44 electrons with spin and two valleys in a two-dimensional parabolic dot

N = 44 electrons with spin and two valleys have H = Σ½(pᵢ² + rᵢ²) + ΣV(rᵢⱼ) on ℝ², in oscillator units, with V = 1/r for each of 946 pair distances r. E is the ground-state energy.

Bounds are rounded outwards (lower ones down, upper ones up). Gaps come from the printed numbers.

Filling shells gives 4 × 1 + 8 × 2 + 12 × 3 + 16 × 4 + 4 × 5 = 140 for V = 0, of which 139 is internal. Keeping fractions x of the internal kinetic energy and y of the trap leaves 139√(xy).

Tangent: convexity in r² gives 1/r ≥ 3/(2 × 3.8) − r²/(2 × 3.8³). Over 946 pairs that uses 44 × 1/3.8³ = 0.80187 of the trap, so E ≥ 1 + 139√0.19813 + 1419/3.8, at least 436.29.

Pairs: give them 0.3 of the kinetic energy and 0.86 of the trap, as 0.6p²/44 + 0.86r²/88 + 1/r each. Its levels are certified to be at least 0.4239 if even and 0.4250 if odd, and the Young diagram [4¹¹] allows the most even pairs, (946 − 154)/2 = 396. So E ≥ 1 + 139√(0.7 × 0.14) + 396 × 0.4239 + 550 × 0.4250 ≥ 446.12. Giving them everything, as Hall and Post do, yields 442.03.

Onsager: centre a countercharge 44 on the centre of mass, ρ = 0, with surface density ∝ √(4.95² − ρ²). In the plane its potential is at least 33π(1 − ρ²/49.005)/4.95, and its self-energy is 580.8π/4.95. Spreading each electron on a sphere of radius 4.95/√132 costs at most √132/4.95. As field energy is positive, ΣV + 0.85477 × ½Σρᵢ² ≥ 1 × (552.920 − 102.126) up to rounding, so E ≥ 1 + 139√0.14523 + 450.794, at least 504.76.

From above, average the C(20, 4) determinants of least quanta at internal frequency Ω. By relative quanta q, with 1/r in units of √(πΩ/2):
q | pairs | ⟨1/r⟩ | product
0 | 163587/1216 | 1 | 134.529
1 | 10025/38 | 1/2 | 131.908
2 | 22923/152 | 1/2 | 75.405
3 | 30155/152 | 3/8 | 74.396
4 | 51135/608 | 3/8 | 31.539
5 | 6195/76 | 5/16 | 25.473
6 | 1743/76 | 5/16 | 7.167
7 | 1435/152 | 35/128 | 2.581
8 | 567/1216 | 35/128 | 0.127
The sum is 483.125, so the energy is 1 + 69.5(Ω + 1/Ω) + 605.507√Ω, and Ω = 0.34 gives E ≤ 582.11.

Relative to the shift 582.11 − 140, the gaps are 33% for the tangent, 31% for pairs and 17% for Onsager, so 504.76 ≤ E ≤ 582.11.

For other N:
N | free | tangent point | tangent bound | radius | Onsager | Ω | upper
22 | 50 | 3.1 | 137.83 | 4.05 | 148.78 | 0.39 | 181.96
43 | 135 | 3.8 | 419.77 | 4.95 | 484.78 | 0.35 | 559.98
45 | 145 | 3.85 | 452.93 | 5 | 525.08 | 0.34 | 604.54
88 | 392 | 4.7 | 1375.34 | 6.15 | 1677.49 | 0.31 | 1854.73